The ground-state spin of spins 3/2 on a polyhedron of 10 triangles and 2 quadrilaterals

All 9 sites have spin s = 3/2. H = Σ J Sᵢ·Sⱼ over 19 bonds:
J = 2 on 1–2, 1–3, 1–6, 1–7, 2–9, 3–5, 3–6, 4–5, 4–9, 5–6, 5–8, 7–9, 8–9
J = 1 on 2–3, 2–4, 3–4, 6–7, 6–8, 7–8
Without diagonalizing, which total spin from 1/2 to 27/2 has the least energy E(S)? M is the total Sᶻ.

Bounds are rounded outwards (lower ones down, upper ones up). Differences and the percentage come from the printed bounds.

Lieb–Mattis fails on the loop 1–2–3–1, with its 3 antiferromagnetic bonds. A best collinear state turns 2, 3, 4, 7, 8 down and frustrates 1–6, 2–3, 2–4, 3–4, 5–6, 7–8, for an energy −72 + 2×18 = −36 and |M| = 3/2. Others tie with it at |M| = 9/2.

S(A) sums the spins on the sites A, and a ⊗ b → c gives the sizes of two spins and of their sum. In a coupled state Sᵢ acts as gᵢS(A) (projection theorem), with g = 1 at first. Joining A to B adds the energy K times the product S(A)·S(B), where K = Σ J gᵢgⱼ over the bonds between them:
  Align S(2,7) to 3: g = 1/2.
  Align S(4,8) to 3: g = 1/2.
  S(4,8) with S₅, 3 ⊗ 3/2 → 3/2: product (3.75 − 12 − 3.75)/2 = −6, K = 2×2×(1/2) = 2, energy −12; g scales by (12 − 6)/3.75 = 8/5 and −3/5.
  S₃ with S₆, 3/2 ⊗ 3/2 → 0: product (0 − 3.75 − 3.75)/2 = −3.75, K = 2, energy −7.5.
  S₁ with S(2,7), 3/2 ⊗ 3 → 3/2: product (3.75 − 3.75 − 12)/2 = −6, K = 2×2×(1/2) = 2, energy −12; g scales by (3.75 − 6)/3.75 = −3/5 and 8/5.
  S(1,2,7) with S(4,5,8), 3/2 ⊗ 3/2 → 3: product (12 − 3.75 − 3.75)/2 = 2.25, K = 2×1×(4/5)×(4/5) = 1.28, energy 2.88; g scales by 1/2 and 1/2.
  S(1,2,4,5,7,8) with S₉, 3 ⊗ 3/2 → 3/2: product (3.75 − 12 − 3.75)/2 = −6, K = 4×2×(2/5) = 3.2, energy −19.2.
So min E ≤ −2×12 − 7.5 + 2.88 − 19.2 = −47.82, with S = 3/2 carried by S(1,2,4,5,7,8,9). A matrix-product state certifies E(5/2) ≤ −49.829. Any sector with a lower bound above that is out.

Split H − 10M into solvable pieces, whose minima add up to a lower bound. M′ is a piece's own M:
  S₁·S(2,7) − 2.5M′ is least at 3/2 ⊗ 3 → 3/2: −6 − 2.5×(3/2) = −9.75; likewise S₅·S(4,8)
  S₉·S(2,7) − 2.5M′ is least at 3/2 ⊗ 3 → 3/2: −6 − 2.5×(3/2) = −9.75; likewise S₉·S(4,8)
  0.5 S(1,2,3)² − 2.5M′ is least at spin 3/2: 0.5×3.75 − 2.5×(3/2) = −1.875; likewise S(1,6,7)², S(3,4,5)² and S(5,6,8)²
  0.5 S(1,3,6)² − 2.5M′ is least at spin 3/2: 0.5×3.75 − 2.5×(3/2) = −1.875; likewise S(3,5,6)²
  0.5 S(2,4,9)² − 2.5M′ is least at spin 3/2: 0.5×3.75 − 2.5×(3/2) = −1.875; likewise S(7,8,9)²
Bonds in several pieces get their full J: 2×1 = 2 on 1–2, 1–3, 2–9, 3–6 (and bonds equivalent by symmetry). The pieces' fields total 4×2.5 = 10 on every site. Subtract the squares' s(s+1) terms, 45. The sum is −2×9.75 − 2×9.75 − 4×1.875 − 2×1.875 − 2×1.875 − 45 = −99, so at M = S, E(S) ≥ −99 + 10S. That reaches −49.829 at S ≈ 4.92, and excludes S ≥ 11/2.

A moment bound minimizes ⟨H⟩ requiring only ⟨O†O⟩ ≥ 0 for spin polynomials O of a given degree (at degree 3, scalars and vectors on connected sites), and that S² acts as S(S+1) in the moments used. Optimality adds two facts about a sector's lowest state: ⟨[H, Sᵢ·Sⱼ×Sₖ]⟩ = 0, and ⟨[O, [H, O]]⟩ ≥ 0 for O = Σ c Sᵢ·Sⱼ. Certified bounds on E(S) (costs are for S = 5/2), with a dash where one wasn't run:
S | multiplets | degree 1 (13 moments, <0.1 s) ≥ | degree 2 (204, 0.2 s) ≥ | + optimality (204, 0.2 s) ≥ | + degree 3 (1685, 3 s) ≥ | trial ≤
1/2 | 2400 | −62.048 | −49.396 | – | – | –
3/2 | 4269 | −64.005 | −50.268 | −50.116 | −49.714 | −49.370
5/2 | 5256 | −65.147 | −50.269 | −50.186 | −49.868 | −49.829
7/2 | 5300 | −65.122 | −48.672 | −48.623 | −48.405 | −48.384
9/2 | 4600 | −63.147 | −45.132 | – | – | –
The spins not listed are already excluded.

Degree 1 removes none; degree 2 removes S = 1/2, 7/2 and 9/2; optimality removes none; degree 3 removes S = 3/2. E(5/2) is enclosed to 0.039 (0.078% of 49.829). So the ground state has S = 5/2, and not the collinear 3/2 or 9/2. The lowest level of another spin lies between −49.714 + 49.829 = 0.115 and −49.37 + 49.868 = 0.498 higher. In H − hM, no higher spin crosses before h = −48.405 + 49.829 = 1.424.

Uncertified mean ⟨Sᶻᵢ⟩ at M = S = 5/2 in the last relaxation (trial state in brackets): −0.97 (−0.98) on {1,5}, 1.15 (1.15) on {2,4,7,8}, 0.45 (0.45) on {3,6}, −1.05 (−1.05) on {9}. Over all sites they add up to M, apart from rounding.